Ground-state bootstrap of a double well coupled to two harmonic modes

On the whole of ℝ³, with ħ = 1, H = ½(p_x² + p_y² + p_z²) + V and
  V = 0.25(x² − 3)² − 0.1x + 0.5(y − x)² + 3(z − x²/4)².
Bound the ground energy E₀ on both sides.

Bounds, including derived ones, are rounded outwards (lower ones down, upper ones up). Widths, growth factors and percentages come from the printed numbers, and keep two significant digits.

Expanded, V = 0.4375x⁴ − 1.5x²z − x² − xy + 0.5y² + 3z² − 0.1x + 2.25. The partial derivatives of V are
  V_x = 1.75x³ − 3xz − 2x − y − 0.1
  V_y = −x + y
  V_z = −1.5x² + 6z
Stationarity, ⟨[H, O]⟩ = 0, gives
  O = xp_x: ⟨p_x²⟩ = 1.75⟨x⁴⟩ − 3⟨x²z⟩ − 2⟨x²⟩ − ⟨xy⟩ − 0.1⟨x⟩
  O = yp_y: ⟨p_y²⟩ = −⟨xy⟩ + ⟨y²⟩
  O = zp_z: ⟨p_z²⟩ = −1.5⟨x²z⟩ + 6⟨z²⟩
  O = p_x: 1.75⟨x³⟩ − 3⟨xz⟩ − 2⟨x⟩ − ⟨y⟩ − 0.1 = 0
  O = p_y: −⟨x⟩ + ⟨y⟩ = 0
So E₀ = ⟨ε⟩, with ε = 1.3125x⁴ − 3.75x²z − 2x² − 2xy + y² + 6z² − 0.15x + 2.25.

Every state has ⟨O†O⟩ ≥ 0, and the ground state also has ⟨O†[H, O]⟩ ≥ 0, as O cannot lower its energy. For O = ∂_x + W, with a polynomial W, these are ⟨P⟩ ≥ 0 and ⟨N⟩ ≥ 0, where
  P = xV_x + W² − W_x, N = ½V_xx − 2WV_x + 0.5|∇W|², and likewise in the other variables.

From below:
  O = ∂_x − 0.3 + 0.7x − 0.7y + 0.1x²: P₁ = 1.76x⁴ + 0.14x³ − 0.14x²y − 3x²z − 1.57x² − 1.98xy + 0.49y² − 0.72x + 0.42y − 0.61
  O = ∂_y − 0.3 − 0.7x + 0.7y + 0.1x²: P₂ = 0.01x⁴ − 0.14x³ + 0.14x²y + 0.43x² − 1.98xy + 1.49y² + 0.42x − 0.42y − 0.61
  O = ∂_z + 2.4z − 0.6x²: P₃ = 0.36x⁴ − 4.38x²z + 11.76z² − 2.4
  ε − 0.5P₁ − 0.5P₂ − 0.5P₃ = 0.2475x⁴ − 0.06x²z − 1.43x² − 0.02xy + 0.01y² + 0.12z² + 4.06
This equals 1.86 + Σ vᵀGv, where the positive pivots of G's Gaussian elimination show that it is a sum of squares:
  v = (z, x², 1), G = [0.12, −0.03, 0; −0.03, 0.2475, −0.721; 0, −0.721, 2.2], pivots ≈ 0.12, 0.24, 0.034
  v = (y, x), G = [0.01, −0.01; −0.01, 0.012], pivots ≈ 0.010, 0.0020
Hence E₀ ≥ 1.86.

Give weight 1 to x and weight 2 to y, z and each momentum. Both conditions, for all O up to a total weight, and stationarity, for products of two such O, form a semidefinite program in the moments. Its least and greatest ⟨H⟩ bound E₀, and its duals are checked exactly. The width between the bounds is relative to the zero-point energy, E₀ − min V ≈ 3.13.

constraints | free moments | lower | upper | width | seconds
⟨V⟩ with position moments only | 13 | −0.1741 | none | — | 0.01
weight 2, without ⟨O†[H, O]⟩ ≥ 0 | 9 | 1.95 | none | — | 0.02
weight 2 (8 operators) | 10 | 1.95 | 3.83 | 0.60 | 0.04
weight 3 (14 operators) | 28 | 2.869 | 3.64 | 0.25 | 0.08
weight 4 (35 operators) | 60 | 2.95814 | 3.25 | 0.093 | 1
weight 5 (56 operators) | 136 | 2.958240 | 2.9611 | 9.1×10⁻⁴ | 8
weight 6 (112 operators) | 221 | 2.95825290 | 2.95825297 | 2.2×10⁻⁸ | 85

Trial states give E₀ ≤ 3.15 (Hartree product) and E₀ ≤ 2.9582557 (24 oscillator states a variable). The bootstrap's upper bound passes the first at weight 5.

With constraints left out at weight 4, each bound's distance from the opposite end of the best interval, [2.95825290, 2.95825297], grows by the factor in brackets:

restriction | lower | upper
momenta appear in no product | 2.78 (×1600) | 3.65 (×2.4)
no O above weight 2 mixes variables | 2.923 (×310) | 3.48 (×1.8)
⟨O†O⟩ only without momenta | 2.16 (×7100) | 3.28 (×1.1)
⟨O†O⟩ only to weight 3 | 2.9569 (×12) | 3.27 (×1.1)
no O of weight 4 acts on y | 2.95757 (×6.0) | 3.26 (×1.0)

The same constraints bound other means. The further columns are uncertified.

mean of | certified at weight 4 | a loose optimum at weight 2, without ⟨O†[H, O]⟩ ≥ 0 | Hartree product state
x | [−1.4, 1.5] | 0.016 | 1.51
y | [−1.4, 1.5] | 0.016 | 1.51
z | [0.558, 0.619] | 0.75 | 0.62
x² | [2.23, 2.48] | 3.01 | 2.47
y² | [2.50, 2.80] | 3.06 | 2.79
z² | [0.574, 0.640] | 0.77 | 0.59
xy | [2.05, 2.33] | 2.68 | 2.29
yz | [−0.9, 1.0] | 0.033 | 0.93
xz | [−0.9, 1.1] | 0.035 | 0.93

The covariance of x and y is in [−0.2, 4.5], which leaves its sign open. The variance of y is at least 0.25, so the dipole sum rule makes its polarizability at least 4 × 0.25² ≥ 0.250. A Gaussian with variances 0.16, 0.5 and 0.2, centred at (1.5, 1.5, 0.62), gives E₀ ≤ 3.177, above the best upper bound by 7.0% of the zero-point energy.